A lower bound from overlapping impurity models for an 11-site piece of the triangular lattice in the Hubbard model

The sites, with one orbital each, lie on a triangular grid:

   1
 2   3   4   5   6   7
   8       9      10  11

The 15 nearest-neighbour bonds are 1–2–…–7, 10–11, 1–3, 2–8, 3–8, 4–9, 5–9, 6–10, 7–10 and 7–11. The Hamiltonian is H = −t Σ hᵢⱼ + Σ εᵢnᵢ + U Σ nᵢ↑nᵢ↓, where hᵢⱼ = Σσ (c†ᵢσ cⱼσ + h.c.) hops along a bond. Here t = 1 and U = 1, so energies are in units of t. The site energy εᵢ is −3 on sites 1 and 8, and 0 elsewhere.

We bound E₀, the lowest energy of this finite lattice model with 13 electrons, by writing H as small impurity models plus free electrons.

Bounds are rounded outwards (lower ones down, upper ones up, after a tiny safety margin that can shift even round values). Gaps and their percentages come from the printed numbers.

The one-electron levels are −4.276, −3, −2.715, −2.072, −0.317, 0.123, 0.668, 1 (twice), 1.636 and 1.953, so 13 free electrons leave an open shell, with one in the orbital at 0.668. The best determinant found gives −19.677 and a Lanczos vector of spin 1/2 over 152,460 determinants gives E₀ ≤ −19.801. The difference, 0.124, serves as the correlation energy.

Let P be the spin-summed density matrix of free electrons at a temperature τ. For τ = 0.1, the best of seven tried for single sites, the chemical potential is 0.65 and the occupations, each rounded from its full value, are over 1.99 (×5), 1.99, 0.90, 0.06 (×2) and under 0.01 (×2). In P, site i is tied to just one other orbital, its bath fᵢ ∝ Σ Pᵢⱼcⱼ over j ≠ i. Since n↑n↓ = 0.5(n − 1)² + 0.5(n − 1), we take from H, for each site, the two-orbital piece 0.5(nᵢ − 1)² − vΣσ(c†ᵢσfᵢσ + h.c.) + a(nᵢ − 1) + b(Σσ f†ᵢσfᵢσ − 1), with fᵢ normalized. What remains has no interaction, and the lowest energies of all the parts add up to a lower bound, although the fᵢ overlap. A piece's lowest energy is taken over all electron numbers. Below, fᵢ is row i of 100P, rounded and without its smallest entries, for the first of the equivalent sites; v, a and b are tuned; and the slack is the piece's mean in the symmetry-averaged trial state less its bound.

sites | fᵢ ∝ | v | a | b | energy ≥ | slack
1, 8 | −15c₄ + 10c₂ + 9c₉ + 5c₃ + 5c₅ − 4c₈ + 3c₁₁ | 0 | −0.5 | 0 | −0.0001 | 0.001
2 | 55c₃ + 10c₁ + 10c₈ − 10c₉ + 8c₆ − 6c₁₁ − 5c₄ − 4c₅ | 0.11 | −0.21 | −0.05 | −0.0888 | 0.047
3 | 70c₄ + 55c₂ − 29c₉ − 17c₅ − 7c₁₁ + 5c₁ + 5c₇ + 5c₈ + 5c₁₀ | 0.34 | 0.04 | 0.14 | −0.4779 | 0.052
4 | 70c₃ + 44c₉ + 34c₅ − 15c₁ − 15c₈ − 13c₆ + 9c₁₁ − 5c₂ | 0.34 | −0.1 | −0.03 | −0.4762 | 0.046
5 | 62c₉ + 58c₆ + 34c₄ − 26c₁₁ − 17c₃ + 5c₁ + 5c₈ − 4c₂ | 0.43 | −0.32 | −0.38 | −0.6468 | 0.019
6 | 58c₅ − 42c₁₁ + 40c₇ + 40c₁₀ − 25c₉ − 13c₄ + 8c₂ | 0.46 | 0.07 | 0.38 | −0.7329 | 0.018
7, 10 | 60c₁₀ + 53c₁₁ + 40c₆ − 9c₉ + 5c₃ | 0.47 | −0.16 | −0.58 | −0.7777 | 0.022
9 | 62c₅ + 44c₄ + 30c₁₁ − 29c₃ − 25c₆ − 10c₂ + 9c₁ − 9c₇ + 9c₈ − 9c₁₀ | 0.26 | −0.19 | −0.11 | −0.3292 | 0.033
11 | 53c₇ + 53c₁₀ − 42c₆ + 30c₉ − 26c₅ + 9c₄ − 7c₃ − 6c₂ + 3c₁ + 3c₈ | 0.35 | −0.32 | −0.19 | −0.4990 | 0.019

The 11 pieces add up to at least −4.8064. H's one-body matrix less theirs has eigenvalues e = −3.7606, −2.5000, −1.2398, −0.5637, 0.5957, 0.7822, 0.7877, 0.7912, 0.7928, 0.9329 and 1.1316, and the remainder is Σ e(n − 1) over those orbitals, plus Σεᵢ + (U/2)(13 − 11) = −5. With 13 electrons Σ e(n − 1) is at least −10.335, so E₀ ≥ −5 − 10.335 − 4.8064 = −20.1414. The 11 pieces' slacks add up to 0.280, which is 82% of the 0.3404 between this and the upper bound.

With P unrounded, τ sets how far the baths reach. A piece can also be a bond with its baths (orthogonalized to it and each other), any one-body terms and tuned shares of U. Each bound is found and verified in about 0.2 s for sites and 1.3 s for bonds, and gaps are shares of the correlation energy.

τ | neighbours' share of Σ Pᵢⱼ², i ≠ j | E₀ ≥ from 11 sites | gap | E₀ ≥ from 15 bonds | gap
0.1 | 83% | −20.125 | 261% | −19.913 | 90%
0.2 | 85% | −20.146 | 278% | −19.921 | 97%
0.3 | 88% | −20.196 | 319% | −19.934 | 107%
0.5 | 93% | −20.237 | 352% | −19.952 | 122%
0.7 | 96% | −20.247 | 360% | −19.966 | 133%
1 | 98% | −20.258 | 369% | −19.979 | 144%
2 | 99% | −20.288 | 393% | −20.000 | 160%

At τ = 0.1, the 18 connected triples with their baths (up to six orbitals, 36 s) give E₀ ≥ −19.843, a gap of 34%. Without baths, the bounds and gaps are −21.538 (1401%) for sites, −21.130 (1072%) for bonds, −20.343 (437%) for triples and −20.011 (169%) for connected sets of four. At best, −19.843 ≤ E₀ ≤ −19.801. At other U, the best of those temperatures give:

U | best determinant | E₀ ≤ | τ | E₀ ≥ from sites | gap | τ | E₀ ≥ from bonds | gap
0.5 | −21.7498 | −21.7804 | 0.1 | −21.9279 | 482% | 0.1 | −21.8207 | 132%
2 | −15.598 | −16.096 | 1 | −17.013 | 184% | 0.7 | −16.443 | 70%
4 | −9.024 | −9.862 | 2 | −11.559 | 203% | 2 | −10.483 | 74%
8 | 0.782 | 0.041 | 2 | −2.323 | 319% | 2 | −0.856 | 121%